Ground-state bootstrap of an anharmonic well in a magnetic field

A spinless particle of unit mass and charge moves in ℝ², with ħ = 1, in a uniform field B = 0.5 across the plane. H = ½(p − A)² + V, with A = ½B(−y, x) and
  V = x² + x⁴ + 0.5y² + 0.25y⁴ − 0.5x²y² − 0.5y.
Bound the ground energy E₀ on both sides.

Bounds, including those on V and trial energies, are rounded outwards (lower ones down, upper ones up). Widths and growth factors come from the printed numbers, and keep two significant digits.

Expanded,
  H = 0.5p_x² + 0.5p_y² − 0.25xp_y + 0.25yp_x + x⁴ − 0.5x²y² + 0.25y⁴ + 1.03125x² + 0.53125y² − 0.5y.
Means are averaged over the symmetry x → −x with complex conjugation. The equations of motion are
  i[H, x] = p_x + 0.25y
  i[H, y] = p_y − 0.25x
  i[H, p_x] = 0.25p_y − 4x³ + xy² − 2.0625x
  i[H, p_y] = −0.25p_x + x²y − y³ − 1.0625y + 0.5
and stationarity gives
  O = x: ⟨p_x⟩ + 0.25⟨y⟩ = 0
  O = p_y: (−4⟨p_x⟩ + 16⟨x²y⟩ − 16⟨y³⟩ − 17⟨y⟩ + 8)/16 = 0
  O = xy: ⟨xp_y⟩ + ⟨yp_x⟩ − 0.25⟨x²⟩ + 0.25⟨y²⟩ = 0
  O = xp_x: (16⟨p_x²⟩ + 4⟨xp_y⟩ + 4⟨yp_x⟩ − 64⟨x⁴⟩ + 16⟨x²y²⟩ − 33⟨x²⟩)/16 = 0
  O = yp_y: (16⟨p_y²⟩ − 4⟨xp_y⟩ − 4⟨yp_x⟩ + 16⟨x²y²⟩ − 16⟨y⁴⟩ − 17⟨y²⟩ + 8⟨y⟩)/16 = 0
No operator lowers the ground energy, so ⟨O†[H, O]⟩ ≥ 0:
  O = x − iy: −⟨xp_y⟩ + ⟨yp_x⟩ + 0.25⟨x²⟩ + 0.25⟨y²⟩ + 1 ≥ 0
  O = p_x + ip_y: (−4⟨p_x²⟩ − 4⟨p_y²⟩ + 64⟨x³p_y⟩ + 16⟨x²yp_x⟩ − 16⟨xy²p_y⟩ − 16⟨y³p_x⟩ + 33⟨xp_y⟩ − 17⟨yp_x⟩ + 8⟨p_x⟩ + 88⟨x²⟩ + 16⟨y²⟩ + 25)/16 ≥ 0
  O = p_x − ip_y: (4⟨p_x²⟩ + 4⟨p_y²⟩ − 64⟨x³p_y⟩ − 16⟨x²yp_x⟩ + 16⟨xy²p_y⟩ + 16⟨y³p_x⟩ − 33⟨xp_y⟩ + 17⟨yp_x⟩ − 8⟨p_x⟩ + 88⟨x²⟩ + 16⟨y²⟩ + 25)/16 ≥ 0
  O = p_x − ix: (−32⟨p_x²⟩ + 8⟨xp_y⟩ − 8⟨yp_x⟩ − 128⟨x⁴⟩ + 32⟨x²y²⟩ + 126⟨x²⟩ − 16⟨y²⟩ + 49)/32 ≥ 0
  O = p_y − iy: (−32⟨p_y²⟩ + 8⟨xp_y⟩ − 8⟨yp_x⟩ + 32⟨x²y²⟩ − 32⟨y⁴⟩ − 16⟨x²⟩ + 14⟨y²⟩ + 16⟨y⟩ + 33)/32 ≥ 0
Products of x and p are Weyl-ordered.

The lowest Landau level and V ≥ −0.115, which a sum of squares proves, give E₀ ≥ 0.135. With mixed moments, H equals 1.24 + v†Gv, where the positive pivots of G's Gaussian elimination show that it is a sum of squares:
  v = (ip_y, p_x, y², x², y, ix, 1), G = [0.5, 0.088, 0.105, −0.105, 0.533, −0.125, −0.145; 0.088, 0.5, 0, 0, 0.125, −0.831, 0; 0.105, 0, 0.25, −0.25, 0, 0.005, −0.0477; −0.105, 0, −0.25, 1, 0, −0.005, −0.177; 0.533, 0.125, 0, 0, 0.62665, −0.185, −0.145; −0.125, −0.831, 0.005, −0.005, −0.185, 1.38525, −0.006; −0.145, 0, −0.0477, −0.177, −0.145, −0.006, 0.124], pivots ≈ 0.50, 0.48, 0.23, 0.75, 0.0025, 0.0031, 0.012
So E₀ ≥ 1.24.

By themselves, squares O†O with O above weight 2 add nothing, since their leading terms can't cancel. They count in the rows that impose both ⟨O†O⟩ ≥ 0 and ⟨O†[H, O]⟩ ≥ 0. The weights are 1 for x and y and 2 for each momentum. The table has the least and greatest ⟨H⟩ that the constraints allow, for all O up to a weight, from exactly checked semidefinite duals. The width between them is relative to E₀ − min V ≈ 1.57.

constraints | free moments | lower | upper | width | seconds
squares only | 16 | 1.25 | none | — | 0.02
both, weight 2 | 13 | 1.25 | 1.86 | 0.39 | 0.04
both, weight 3 | 27 | 1.4497 | 1.467 | 0.011 | 0.1
both, weight 4 | 43 | 1.4513435 | 1.45153 | 1.2×10⁻⁴ | 0.4
both, weight 5 | 70 | 1.45135084 | 1.45135102 | 1.1×10⁻⁷ | 3

A trial state with 46 oscillator states a mode gives E₀ ≤ 1.45135086. With constraints left out at weight 3, each bound's distance from the opposite end of the best interval, [1.45135084, 1.45135086], grows by the factor in brackets:

restriction | lower | upper
momenta appear in no product | 1.4459 (×3.3) | 1.85 (×25)
no O above weight 2 mixes variables | 1.438 (×8.1) | 1.479 (×1.8)
⟨O†[H, O]⟩ ≥ 0 only to weight 2, stationarity kept | 1.25 (×120) | 1.86 (×26)
⟨O†O⟩ only to weight 2 | 1.25 (×120) | 1.85 (×25)

With ⟨H⟩ at most the trial state's energy, the constraints bound other means, beside uncertified values.

mean of | certified at weight 3 | an optimum with squares only
L = xp_y − yp_x | [0.0249, 0.0278] | 0.021
x² + y² | [0.6746, 0.6816] | 0.79
y | [0.2743, 0.2818] | 0.24
x² − y² | [−0.1974, −0.1887] | −0.19
(x² + y²)² | [0.888, 0.908] | 0.72

The trial states (x + iy)ᵐ exp(−(x² + y²)/4v) have energies
  m = 0: 0.25/v + 1.5625v + 3.25v² ≤ 1.585 at v = 0.27
  m = 1: 0.5/v − 0.25 + 3.125v + 9.75v² ≤ 3.141 at v = 0.25
At B = 0, weight 3 and a trial state put the ground energy in [1.4316, 1.4334], so the diamagnetic shift is in [0.01795, 0.01976]. In other fields, at weight 3:

B | E₀ | ⟨xp_y − yp_x⟩
0.25 | [1.436, 1.454] | [0.0090, 0.0186]
0.75 | [1.472, 1.489] | [0.036, 0.047]
1 | [1.502, 1.520] | [0.049, 0.061]